A one-dimensional cluster A₃B with contact forces

The real line holds three bosons A of mass 1 and one particle B of mass 5. H = Σpᵢ²/2mᵢ + Σgᵢⱼδ(xᵢ − xⱼ) over six pairs (ħ = 1), where g(AA) = −1 and g(AB) = −1. Is A₃B stable, and where is the bottom E of its spectrum?

Decimal bounds, including those on the margin of stability, are rounded outwards (lower ones down, upper ones up). Percentages come from the printed bounds.

A pair of reduced mass μ has the cusp exp(−κ|x|), with κ = −μg: κ(AA) = 1 × 1/2 = 1/2 and κ(AB) = 1 × 5/6 = 5/6. So A₂ is bound at −½ × 1/2 × 1 = −1/4 and AB is bound at −½ × 5/6 × 1 = −5/12.

Hall–Post: the internal kinetic energy is the sum of the pairs' relative ones with weights (mᵢ + mⱼ)/8, and each weight divides that pair's energy. That gives E ≥ −3 × (1/4)/(1/4) − 3 × (5/12)/(3/4) = −14/3 ≥ −4.6667.

Barta: E is at least the least Hψ/ψ of any positive ψ. The product ψ of the six cusps cancels every δ, and decays in each gap at the rate a = Σκ of the pairs spanning it. With vᵢ = −∂ᵢ ln ψ/mᵢ, the two orderings up to reflection have
ordering | a | v | Hψ/ψ = −Σ½mv² | probability
AAAB | 11/6, 8/3, 5/2 | −11/6, −5/6, 1/6, 1/2 | −121/72 − 25/72 − 1/72 − 5/8 = −8/3 | 11/26
AABA | 11/6, 8/3, 11/6 | −11/6, −5/6, 1/6, 11/6 | −121/72 − 25/72 − 5/72 − 121/72 = −34/9 | 15/26
The least value, in AABA, proves E ≥ −34/9 ≥ −3.7778. The probabilities go as 1/Πa, and averaging gives E ≤ −43/13 ≤ −3.3076.

The v need not be a gradient. Squaring ∂ᵢ + mᵢvᵢ proves E ≥ −max Σ½mv² whenever the separation speeds of two neighbours, before and after their exchange, add up to at least −2g: 2 for AA and 2 for AB. The optimum rounds to this, with v reversed and negated in mirror images.
ordering | v | Σ½mv²
AAAB | −1.99, −0.99, 0.01, 0.59 | 3.3404
AABA | −1.8, −0.8, 0.2, 1.62 | 3.3522
In AABA, for instance, AA has 2 × 1 = 2, AB has 1 + 1 = 2 with ABAA and BA has 1.42 + 0.58 = 2 with AAAB. Hence E ≥ −3.3522.

For an upper bound, let the rate in a gap depend freely on the two groups that it separates: a = 1.8 for A–A₂B, 2.7 for B–A₃ and 2.7 for A₂–AB.
ordering | probability | v | Σ½mv² | contacts Σga
AAAB | 0.4000 | −1.8, −0.9, 0, 0.54 | 2.754 | −1.8 − 2.7 − 2.7 = −7.2
AABA | 0.6000 | −1.8, −0.9, 0.18, 1.8 | 3.726 | −1.8 − 2.7 − 1.8 = −6.3
The unrounded entries give E ≤ −3.3228, and sums of 3, 8 and 24 such functions, with identical particles told apart and then symmetrized, give −3.3307, −3.3342 and −3.3348 (1.0 s).

Against E ≤ −3.3348, relative gaps are 40% for Hall–Post, 13% for Barta and 0.40% for the unrounded v, whose bound is −3.3481 (8 ms). Uncertified, the optimum's multipliers (and the trial state) give probability 0.648 (0.624) to AABA and 0.352 (0.376) to AAAB, while ⟨δ⟩ is 0.97 (0.96) for AA and 1.26 (1.26) for AB.

The same bound on the fragments gives thresholds of at least −1.4497 for A + A₂B, −1 for B + A₃ and −2/3 for A₂ + AB. So A₃B is stable, by at least 1.8851, or about 57% of |E|.